Barta's bound for the Heisenberg model on an 11-site fragment of the simple cubic lattice

For 11 spins 1/2, H = Σ Sᵢ·Sⱼ over 14 bonds: 1–2, 1–6, 2–7, 3–4, 3–5, 4–6, 5–6, 5–10, 6–7, 6–8, 6–11, 7–9, 8–9, 10–11. Bound the lowest energy E with total Sᶻ = 1/2, and the step from E to the lowest energy with Sᶻ = 3/2.

Bounds are rounded outwards (lower ones down, upper ones up) unless marked “about”. Errors and the step's range come from the printed bounds.

Rotating the sublattice {2,3,6,9,10} by π about z (Marshall) makes every exchange element −1/2, so E ≥ min Hψ/ψ for any ψ > 0 on the 462 configurations with 5 spins down. By Lieb–Mattis the ground state has spin (6 − 5)/2 = 1/2, so E is its energy. If a counts antiparallel bonds, ψ = 1 has Hψ/ψ = 3.5 − a. As a is at most 14 and averages 14×2×5×6/(11×10) = 84/11, −10.5 ≤ E ≤ −4.136.

Take ψ = tᵃ with t = 1.28. Exchanging an antiparallel bond's spins adds −½t^(the change in a) to the diagonal energy. The worst configuration at each a:
a | configurations | down spins of the worst | Hψ/ψ
14 | 1 | {2,3,6,9,10} | −3.5 − ½(4t⁻² + 4t⁻³ + 4t⁻⁶ + 2t⁻⁷) ≥ −6.307
12 | 8 | {2,3,6,8,10} | −2.5 − ½(t² + t⁻¹ + 3t⁻² + 3t⁻³ + 3t⁻⁴ + t⁻⁵) ≥ −6.045
11 | 16 | {1,3,7,8,10} | −2 − ½(4 + 3t⁻¹ + 2t⁻² + 2t⁻³) ≥ −6.260
10 | 30 | {2,4,6,8,10} | −1.5 − ½(2t² + 4t⁻¹ + 4t⁻²) ≥ −5.922
9 | 72 | {2,3,7,8,10} | −1 − ½(t³ + 2t² + 2 + 3t⁻¹ + t⁻²) ≥ −6.165
8 | 108 | {1,4,5,6,7} | −0.5 − ½(2t⁴ + 2t + 2 + 2t⁻¹) ≥ −6.246
7 | 118 | {2,3,5,9,10} | −½(t⁷ + 2t² + 2 + 2t⁻¹) ≥ −6.235
6 | 63 | {1,4,6,8,11} | 0.5 − ½(2t⁵ + 4t²) ≥ −6.213
5 | 44 | {2,3,4,7,9} | 1 − ½(t⁵ + t⁴ + t³ + 2t²) ≥ −4.748
3 | 2 | {1,2,7,8,9} | 2 − ½(t³ + 2t²) ≥ −0.687
So E ≥ −6.307. Raising t worsens the row a = 8, and lowering it a = 14. Numerically, those values of a hold 13% and 18% of the true state's weight.

For comparison, H is the sum of the stars of 2 and 6 bonds around {2,3,6,9,10}, with the minima −(2 + 2)/4 and −(6 + 2)/4, so E ≥ −4×1 − 2 = −6.

The eigenvector certifies −5.56962 ≤ E ≤ −5.56961. Barta's and Rayleigh's bounds, each optimized, with parameters counted after symmetry and errors relative to that upper end:
  tᵃ (1 parameter): −6.286 (13%) and −5.217 (6.3%)
  a factor per bond and site (7 parameters): −5.866 (5.3%) and −5.475 (1.7%)
  + pairs at distance 2 (13 parameters): −5.721 (2.7%) and −5.545 (0.44%)
  + all pairs (14 parameters): −5.707 (2.5%) and −5.5612 (0.15%)
Rayleigh's best t is about 1.428, and at its unrounded value Barta's bound is about −9.8.

With 4 spins down, such functions give [−4.909, −4.715]. So by them alone the step lies between −4.909 + 5.5612 = 0.6522 and −4.715 + 5.707 = 0.992. That sector's eigenvector certifies [−4.73982, −4.73981], and the two eigenvectors narrow the difference to [0.82979, 0.82981].